A sum of squares for a multi-spin Ising model in a transverse field on an infinite zigzag ladder

Each site has a spin ½ with Pauli matrices X, Y, Z, and a string is a product of these. H is the sum of h over all shifts of the site numbers by multiples of 2. Enclose the ground-state energy per cell, e₀, for
  (a) h = −Z₁Z₂Z₃ − Z₂Z₃Z₄ − X₁ − X₂
  (b) h = Z₁Z₂Z₃ + Z₂Z₃Z₄ − 3X₁ − 3X₂
  (c) h = −4Z₁Z₂Z₃ − 4Z₂Z₃Z₄ − 5X₁ − 5X₂

Bounds are rounded outwards (lower ones down, upper ones up). Unless stated otherwise, percentages come from the rounded numbers as printed.

(a) Giving each term its own lowest eigenvalue, e₀ ≥ −4. The aim is to write the energy as a constant plus squares A†A, whose means cannot be negative. H is unchanged by shifts. Average the ground state over them, and write ≃ between operators that then have equal means. In A†A, two strings with real coefficients leave a cross term only if they commute, and a relative factor i reverses that. Take
  A₁ = 2 − Z₂Z₃Z₄ − 2X₄ − iZ₃Y₄Z₅
    A₁†A₁ = 10 − 4Z₂Z₃Z₄ − 8X₄ + 2Z₂X₄Z₅ − 4Z₃Z₄Z₅ ≃ 10 − 4Z₂Z₃Z₄ − 8X₂ + 2Z₂X₄Z₅ − 4Z₁Z₂Z₃
  A₂ = 2 − 5Z₃Z₄Z₅ + iZ₂Z₃Y₄ + 3iZ₃Z₄Y₅ + 2Z₃Z₆
    A₂†A₂ = 43 − 20Z₃Z₄Z₅ + 8Z₃Z₆ − 10Z₂X₄Z₅ − 30X₅ − 20Z₄Z₅Z₆ ≃ 43 − 20Z₁Z₂Z₃ + 8Z₁Z₄ − 10Z₂X₄Z₅ − 30X₁ − 20Z₂Z₃Z₄
  A₃ = 3 − 2X₁ − 2Z₁Z₄
    A₃² = 17 − 12X₁ − 12Z₁Z₄
Let W = 15A₁†A₁ + 3A₂†A₂ + 2A₃², and compare it with the energy term by term:
operator | coefficient in W | in 120h
Z₁Z₂Z₃ | 15·(−4) + 3·(−20) = −120 | −120
Z₂Z₃Z₄ | 15·(−4) + 3·(−20) = −120 | −120
X₁ | 3·(−30) + 2·(−12) = −114 | −120
X₂ | 15·(−8) = −120 | −120
Z₂X₄Z₅ | 15·2 + 3·(−10) = 0 | 0
Z₁Z₄ | 3·8 + 2·(−12) = 0 | 0
1 | 15·10 + 3·43 + 2·17 = 313 | 0
So 120h ≃ W − 313 − 6X₁. As ⟨W⟩ ≥ 0 and no string's mean exceeds 1 in size, e₀ ≥ (−313 − 6)/120 = −319/120 ≥ −2.6584.

For an upper bound, take the state (unnormalized, with Z = 1 on ↑), repeated every two sites:
  6|↑↑⟩ + |↑↓⟩ + |↓↑⟩ + |↓↓⟩ on sites 1 and 2, with ⟨X₁⟩ = ⟨X₂⟩ = 14/39, ⟨Z₁⟩ = ⟨Z₂⟩ = ⟨Z₁Z₂⟩ = 35/39
A term's mean is the product of its parts' means in the blocks. This gives ⟨h⟩ = −(35/39)·(35/39) − (35/39)·(35/39) − 14/39 − 14/39 = −3542/1521 ≤ −2.3287.

Hence −2.6584 ≤ e₀ ≤ −2.3287, a gap of 14% of the trial energy's depth below the spectrum's mean (at 0). A ring of 12 sites gives −2.420 (uncertified). Of the unrounded lower bound's slack in that ring, in shares rounded to add up, the squares in turn hold 40%, 31%, 21%, and the leftover terms 8%.

(b) Term by term, e₀ ≥ −8. Average as before. Take
  A₁ = 4 − 2X₂ − 2X₅ − Z₂Z₅
    A₁² = 25 − 16X₂ − 16X₅ − 8Z₂Z₅ + 8X₂X₅ ≃ 25 − 16X₂ − 16X₁ − 8Z₂Z₅ + 8X₂X₅
  A₂ = 5 + Z₂Z₃Z₄ + Z₃Z₄Z₅ − 5X₄
    A₂² = 52 + 10Z₂Z₃Z₄ + 10Z₃Z₄Z₅ − 50X₄ + 2Z₂Z₅ ≃ 52 + 10Z₂Z₃Z₄ + 10Z₁Z₂Z₃ − 50X₂ + 2Z₂Z₅
  A₃ = 5 + Z₂Z₃Z₄ + Z₃Z₄Z₅ − 5X₃
    A₃² = 52 + 10Z₂Z₃Z₄ + 10Z₃Z₄Z₅ − 50X₃ + 2Z₂Z₅ ≃ 52 + 10Z₂Z₃Z₄ + 10Z₁Z₂Z₃ − 50X₁ + 2Z₂Z₅
Let W = A₁² + 2A₂² + 2A₃²:
operator | in W | in 40h
Z₁Z₂Z₃ | 2·10 + 2·10 = 40 | 40
Z₂Z₃Z₄ | 2·10 + 2·10 = 40 | 40
X₁ | −16 + 2·(−50) = −116 | −120
X₂ | −16 + 2·(−50) = −116 | −120
Z₂Z₅ | −8 + 2·2 + 2·2 = 0 | 0
X₂X₅ | 8 | 0
1 | 25 + 2·52 + 2·52 = 233 | 0
So 40h ≃ W − 233 − 4X₁ − 4X₂ − 8X₂X₅. Thus e₀ ≥ (−233 − 4 − 4 − 8)/40 = −6.225.

For an upper bound, take the state with X₁ = X₂ = 1, repeated every two sites. Only products of the fixed strings have nonzero means, so ⟨Z₁Z₂Z₃⟩ = ⟨Z₂Z₃Z₄⟩ = 0. This gives ⟨h⟩ = −3 − 3 = −6.

Hence −6.225 ≤ e₀ ≤ −6, a gap of 3.8% of the trial energy's depth below the spectrum's mean (at 0). A ring of 12 sites gives −6.113. The squares hold 25%, 33%, 32%, and the leftover terms 10%.

(c) Term by term, e₀ ≥ −18. Average as before. Take
  A₁ = 3X₂ − 3X₄ − 2iZ₃Z₄Y₅ − 3iY₄Z₅Z₆
    A₁†A₁ = 31 − 18X₂X₄ + 12Z₃Y₄Y₅ − 18Z₄Z₅Z₆ + 12Z₃X₄X₅Z₆ ≃ 31 − 18X₂X₄ + 12Z₁Y₂Y₃ − 18Z₂Z₃Z₄ + 12Z₁X₂X₃Z₄
  A₂ = 7 − 5Z₁Z₂Z₃ − Z₂Z₃Z₄ − 5X₃ + 2iZ₁Y₂Z₃ − iZ₂Y₃Z₄ + Z₁Z₄
    A₂†A₂ = 106 − 72Z₁Z₂Z₃ − 34Z₂Z₃Z₄ − 68X₃ + 24Z₁Z₄ − 20X₂ − 4Z₁X₂Z₄ − 20Z₁Y₂Y₃ − 4Z₁X₂X₃Z₄ ≃ 106 − 72Z₁Z₂Z₃ − 34Z₂Z₃Z₄ − 68X₁ + 24Z₁Z₄ − 20X₂ − 4Z₁X₂Z₄ − 20Z₁Y₂Y₃ − 4Z₁X₂X₃Z₄
  A₃ = 6 − 2Z₂Z₃Z₄ − X₂ − 4X₄ − 2iZ₃Z₄Y₅ − 2Z₁Z₄
    A₃†A₃ = 65 − 24Z₂Z₃Z₄ − 12X₂ − 48X₄ − 24Z₁Z₄ + 8Z₁Z₂Z₃ + 8X₂X₄ + 4Z₁X₂Z₄ + 16Z₃Y₄Y₅ ≃ 65 − 24Z₂Z₃Z₄ − 60X₂ − 24Z₁Z₄ + 8Z₁Z₂Z₃ + 8X₂X₄ + 4Z₁X₂Z₄ + 16Z₁Y₂Y₃
Let W = A₁†A₁ + 3A₂†A₂ + 3A₃†A₃:
operator | in W | in 48h
Z₁Z₂Z₃ | 3·(−72) + 3·8 = −192 | −192
Z₂Z₃Z₄ | −18 + 3·(−34) + 3·(−24) = −192 | −192
X₁ | 3·(−68) = −204 | −240
X₂ | 3·(−20) + 3·(−60) = −240 | −240
X₂X₄ | −18 + 3·8 = 6 | 0
Z₁Y₂Y₃ | 12 + 3·(−20) + 3·16 = 0 | 0
Z₁X₂X₃Z₄ | 12 + 3·(−4) = 0 | 0
Z₁Z₄ | 3·24 + 3·(−24) = 0 | 0
Z₁X₂Z₄ | 3·(−4) + 3·4 = 0 | 0
1 | 31 + 3·106 + 3·65 = 544 | 0
So 48h ≃ W − 544 − 36X₁ − 6X₂X₄. Thus e₀ ≥ (−544 − 36 − 6)/48 = −293/24 ≥ −12.2084.

For an upper bound, start from the state with X₁ = X₂ = 1, repeated every two sites. With c = cos θ and s = sin θ, U = exp(iθG/2) has U†PU = cP + i·sPG if P anticommutes with G. Apply U, with all its repeats, in turn for
  G = Z₁Y₂Z₃, c₁ = 24/25, s₁ = 7/25
  G = Z₂Y₃Z₄, c₂ = 40/41, s₂ = 9/41
Only products of the fixed strings have nonzero means in the starting state, so ⟨Z₁Z₂Z₃⟩ = s₁c₂² = 448/1681, ⟨Z₂Z₃Z₄⟩ = c₁²s₂ = 5184/25625, ⟨X₁⟩ = c₁²c₂ = 4608/5125, ⟨X₂⟩ = c₁c₂² = 1536/1681. This gives ⟨h⟩ = −4·(448/1681) − 4·(5184/25625) − 5·(4608/5125) − 5·(1536/1681) ≤ −10.9395.

Hence −12.2084 ≤ e₀ ≤ −10.9395, a gap of 12% of the trial energy's depth below the spectrum's mean (at 0). A ring of 12 sites gives −11.181. The squares hold 19%, 29%, 38%, and the leftover terms 14%.